Three proposed lower bounds for masses 2, 1 and 1 and charges −1, −1/2 and 5/4

In the 3D continuum (ħ = 1), three particles with masses 2, 1 and 1 and charges −1, −1/2 and 5/4 have
H = p₁²/4 + p₂²/2 + p₃²/2 + 1/(2r₁₂) − 5/(4r₁₃) − 5/(8r₂₃).
E is the bottom of the spectrum at zero total momentum, with no exchange symmetry imposed.
Test these claims.
(a) p₃² = (p₁ + p₂)² ≤ 2p₁² + 2p₂² decouples the particles, with masses 0.4 and 1/3. Dropping the repulsion, E ≥ −0.4·(5/4)²/2 − (1/3)·(5/8)²/2.
(b) Particle 1 has at least −25/48, and screens particle 2's attraction from 5/8 to 1/8, so E ≥ −25/48 − (1/2)·(1/8)²/2.
(c) With reduced masses 2/3 and 1/2, the cross term p₁·p₂ vanishes for s orbitals and the repulsion is positive, so E ≥ −25/48 − 25/256.

Final and intermediate bounds are rounded outwards (lower ones down, upper ones up) unless marked otherwise, with their coefficients rounded in the safe direction and the masses around a fixed centre up. The gap comes from the printed bounds.

1. A trial state. Any state's mean energy bounds E from above. Put r₁₂ = x + y, r₁₃ = x + z, r₂₃ = y + z, with volume r₁₂r₁₃r₂₃ dx dy dz. For the weight exp(−αx − βy − γz), let Π = αβγ. In units of 1/Π³, the overlap (the integral of 1) is 2(α + β + γ)(αβ + αγ + βγ) − 4Π, and the integral of 1/r₁₂ is 2α²β² + (α + β + γ)Π. By parts, ψ = e^(−F) has ⟨p²⟩ = ⟨∇²F⟩/2. Take ψ = exp(−r₁₂/2 − 7r₁₃ − r₂₃/2).
ψ² has (α, β, γ) = (15, 2, 15), Π = 450 and overlap 2·32·285 − 4·450 = 16440. 1/r₁₂ gives 2·30² + 14400 = 16200, 1/r₁₃ gives 2·225² + 14400 = 115650 and 1/r₂₃ gives 2·30² + 14400 = 16200.
Then p₁² gives (1/2)·16200 + 7·115650 = 817650, p₂² gives (1/2)·16200 + (1/2)·16200 = 16200 and p₃² gives 7·115650 + (1/2)·16200 = 817650. The kinetic energy is (1/4)·817650 + (1/2)·16200 + (1/2)·817650 = 1242675/2 and the net attraction is −(1/2)·16200 + (5/4)·115650 + (5/8)·16200 = 293175/2.
Multiplying the exponents by λ gives ⟨H⟩ ≤ 37.795λ² − 8.9165λ. At λ ≈ 0.1180, E ≤ −8.9165²/(4·37.795) ≤ −0.5258.

2. A bound that holds. Since p₃² = (p₁ + p₂)² = 0.355p₁² − 71p₂²/129 + (200/129)(0.645p₁ + p₂)², the kinetic energy is at least that of masses 1.17 and 2.23 around a fixed centre. Without 1/(2r₁₂) the ground state is exp(−1.4625r₁₃ − 1.39375r₂₃), at −117/128 − 223/512 = −691/512, and the next level is 669/2048 higher. The bare ground state has ⟨r₁₂⟩ = 3/2.925 + 3/2.7875 − (3·1.4625² + 7·1.4625·1.39375 + 3·1.39375²)/(2·2.85625³) ≤ 1.533, so by Cauchy–Schwarz 1/(2r₁₂) is at least (1/2)/1.533 times its projector. That lifts this one state and leaves the next level where it is.
E ≥ −691/512 + min((1/2)/1.533, 669/2048) ≥ −1.0235.

3. The claims.
(a) comes to −0.3777 (rounded down), and is false: the trial state lies at least 0.1481 below it. That raises the kinetic energy, where a lower bound has to lower it.
(b) comes to −0.5248 (rounded down), and is false: the trial state lies at least 0.001 below it. By Newton's theorem 1/(2r₂₃) is the most that a spherical cloud can repel, so this is an upper bound.
(c) comes to about −0.6185, which the bounds here don't decide. The argument fails. The term p₁·p₂ takes both signs, and a correlated state can make it negative.

Result: −1.0235 ≤ E ≤ −0.5258. The gap is 94.7% of the trial state's total binding, 0.5258.